13 repelling beads joined by 14 springs

Classical beads a to m move in three dimensions. Each of the springs ab, ah, aj, bc, bd, be, ef, fg, fl, fm, gh, gj, hi, jk has the energy r²/2, and each of the 78 pairs of beads adds 1/r, r being their distance. Springs can cross. Enclose the lowest energy E₀.

Bounds are rounded outwards (lower ones down, upper ones up), the best c down, and energies in other dimensions up. Unless stated otherwise, gaps come from the printed bounds.

For any w > 0, 1/r ≥ m(w) − wr²/2 with m = (3/2)w^(1/3), and equality at w = 1/r³. Giving each pair a weight w leaves Σ m(w) plus a quadratic form in the positions, with the matrix Ω = L − L(w), where L is the springs' graph Laplacian and L(w) that of the weights. So Ω ⪰ 0 proves E₀ ≥ Σ m(w).

Equal weights. The degrees are 3, 4, 1, 1, 2, 4, 3, 3, 1, 3, 1, 1, 1, and det(λ − L) = λ(λ − 1)²(λ − 5)(λ² − 3λ + 1)(λ² − 4λ + 2)(λ⁵ − 14λ⁴ + 68λ³ − 137λ² + 112λ − 26). Its lowest nonzero root, 0.3736, must cover the eigenvalue 13w of L(w), so w = 0.02873 (rounded down) and E₀ ≥ 35.83.

Paths. There are 14, 23, 22, 19 pairs at graph distances D = 1, 2, 3, 4. Try w = c/D³. By Cauchy–Schwarz a pair's r² is at most D times the sum of r² along a shortest path, so it loads each spring there by c/D², shared equally among such paths. The loads, divided by c, are
ab fg: 1 + 5/4 + 8/9 + 7/16 = 3.5764
be ef: 1 + 4/4 + (17/3)/9 + (19/3)/16 = 3.0255
ah aj gh gj: 1 + 3/4 + (31/6)/9 + (13/3)/16 = 2.5949
bc bd fl fm: 1 + 3/4 + 3/9 + 5/16 = 2.3958
hi jk: 1 + 2/4 + 3/9 + 6/16 = 2.2083
Loads up to 1 keep Ω ⪰ 0, so c ≈ 0.2796. The unrounded c gives m ≈ 0.9809, 0.4904, 0.3270, 0.2452 and E₀ ≥ 36.86. Testing Ω directly allows c = 0.4074, for 41.79.

Free weights. E is convex in the Gram matrix of the beads, so its minimum in 12 dimensions is easy to find, and its unrounded distances give the best w, here rounded down.
pairs | D | r | w | m | r in 3D
ab fg | 1 | 1.731 | 0.192 | 0.86535 | 1.73
ah aj gh gj | 1 | 1.421 | 0.348 | 1.05508 | 1.42
bc bd fl fm | 1 | 1.351 | 0.405 | 1.10980 | 1.35
be ef | 1 | 1.542 | 0.272 | 0.97188 | 1.54
hi jk | 1 | 1.318 | 0.436 | 1.13742 | 1.32
ac ad gl gm | 2 | 2.760 | 0.0475 | 0.54324 | 2.77
ae eg | 2 | 2.243 | 0.0885 | 0.66846 | 2.24
ag | 2 | 1.679 | 0.211 | 0.89300 | 1.68
ai ak gi gk | 2 | 2.603 | 0.0567 | 0.57626 | 2.60
bf | 2 | 2.938 | 0.0394 | 0.51041 | 2.94
bh bj fh fj | 2 | 2.906 | 0.0407 | 0.51597 | 2.91
cd lm | 2 | 1.732 | 0.192 | 0.86535 | 1.71
ce de el em | 2 | 2.522 | 0.0623 | 0.59464 | 2.52
hj | 2 | 1.760 | 0.183 | 0.85161 | 1.75
af bg | 3 | 2.816 | 0.0447 | 0.53235 | 2.82
bi bk fi fk | 3 | 4.011 | 0.0155 | 0.37400 | 4.02
bl bm cf df | 3 | 3.967 | 0.016 | 0.37798 | 3.97
ch cj dh dj hl hm jl jm | 3 | 3.916 | 0.0166 | 0.38264 | 3.73–4.11
eh ej | 3 | 2.950 | 0.0389 | 0.50825 | 2.95
hk ij | 3 | 2.871 | 0.0422 | 0.52223 | 2.85
al am cg dg | 4 | 3.946 | 0.0162 | 0.37954 | 3.95
ci ck di dk il im kl km | 4 | 4.889 | 0.00855 | 0.30672 | 4.57–5.21
cl cm dl dm | 4 | 4.892 | 0.00854 | 0.30660 | 4.75–5.05
ei ek | 4 | 4.145 | 0.014 | 0.36152 | 4.15
ik | 4 | 3.694 | 0.0198 | 0.40580 | 3.66
Ω has the diagonal 1.527, 2.498, 0.194, 0.194, 0.924, 2.498, 1.527, 1.456, 0.309, 1.456, 0.309, 0.194, 0.194, and exact elimination finds only the positive pivots 1.53, 2.07, 0.04, 0.003, 0.219, 0.871, 0.928, 0.655, 0.003, 0.02, 0.0006, 0.0008. So E₀ ≥ 44.373. Weights of 14 digits (0.02 s) give 44.398, and with the best of 150 descents in 3D,
44.398 ≤ E₀ ≤ 44.418.

Relative to the upper bound, the gap is 19% with equal weights, 17% with paths, 5.9% with the best c and 0.045% with free weights. The relaxed optimum spans 5 dimensions (numerically), with Σx² = 28.2, 27.7, 8.37, 1.50, 1.50 along its principal axes. The trial has Σx² = 28.3, 28.0, 11.2. Of the gap, from unrounded values, 0.3% is the quadratic form Ω, and the tangents lose 99.7%, led by the rows of ci (54.3%), ch (37.4%) and cl (5.9%). The best energies found in 1D (61.118) and in 2D (45.264) obey the same bound.